Temple and Schur bounds for Ni₃Cr as a butterfly

Sites 1, 3, 4 are Ni²⁺ (s = 1); site 2 is Cr³⁺ (s = 3/2). H = Σ J Sᵢ·Sⱼ over 5 bonds (model values, cm⁻¹):
J = 16 on 2–3, 2–4
J = 12 on 1–3, 1–4
J = 11 on 1–2
Bound E(S), the lowest energy of total spin S, and find the ground state's spin.

Bounds are rounded outwards (lower ones down, upper ones up), and the terms of Schur's sum are rounded up. Errors and differences come from the printed numbers.

With S(…) summing spins, H is H₀ = 16 S₂·S(3,4) + 12 S₁·S(2,3,4) plus V = −S₁·S₂. If S(3,4) and S(2,3,4) have spins a and b, H₀ has Kambe's levels ε = −8 a(a+1) + 2 b(b+1) + 6 S(S+1) − 42. Also −S₁·S₂ ≥ −1×(3/2) = −1.5.

By Weyl, a sector's nth level is at least its nth ε − 1.5; ρ is this bound for n = 2. Its first Kambe state has ⟨H⟩ = η ≥ E, where each bond of V adds J × projection factors × the dot product of the groups it joins. V's squared elements w to other states follow from 6j symbols, and only nonzero ones are listed. Temple gives E ≥ η − Σw/(ρ − η) if η < ρ. The Schur complement gives E ≥ L if L < ρ and Σ w/(ε − 1.5 − L) ≤ η − L.

S = 1/2, 5 multiplets: (a, b) = (2, 1/2) at ε = −84, (2, 3/2) at −78, (1, 1/2) at −52, (1, 3/2) at −46, …
  η = −84 − 1×(−1)×(−1) = −85, and ρ = −79.5.
  To (2, 3/2) at −78: w = 1
  Temple: E ≥ −85 − 1/5.5 ≥ −85.182.
  Schur: L = −85.177 works, as 1/5.677 ≤ 0.1762 ≤ 0.177.

S = 3/2, 7 multiplets: (a, b) = (2, 1/2) at ε = −66, (2, 3/2) at −60, (2, 5/2) at −50, (1, 1/2) at −34, …
  η = −66 − 1×(−1)×(1/2) = −65.5, and ρ = −61.5.
  To (2, 3/2) at −60: w = 5/2 = 2.5
  Temple: E ≥ −65.5 − 2.5/4 ≥ −66.125.
  Schur: L = −66.05 works, as 2.5/4.55 ≤ 0.5495 ≤ 0.55.

Diagonalization certifies −85.131044 ≤ E(1/2) ≤ −85.131043. Errors from that upper end, relative to η − E ≈ −85 + 85.131043 = 0.131043, with Schur and Ritz keeping the lowest Kambe states exactly:
  Weyl: ≥ −85.5 (282%)
  Temple: ≥ −85.182 (39%)
  1 state: ≥ −85.177 (35%), ≤ −85 (100%)
  2 states: ≥ −85.131044 (<0.01%), ≤ −85.131043 (<0.01%)
Second-order perturbation theory, −85 − 1/6 ≈ −85.167, is too low by 27% of η − E.

For other spins Weyl gives E(5/2) ≥ −31.5 from (2, 3/2), E(7/2) ≥ 20.5 from (2, 5/2), E(9/2) ≥ 88.5 from (2, 7/2). So S = 1/2 is lowest, by between −66.05 + 85.131043 = 19.081043 and −65.5 + 85.131044 = 19.631044 cm⁻¹.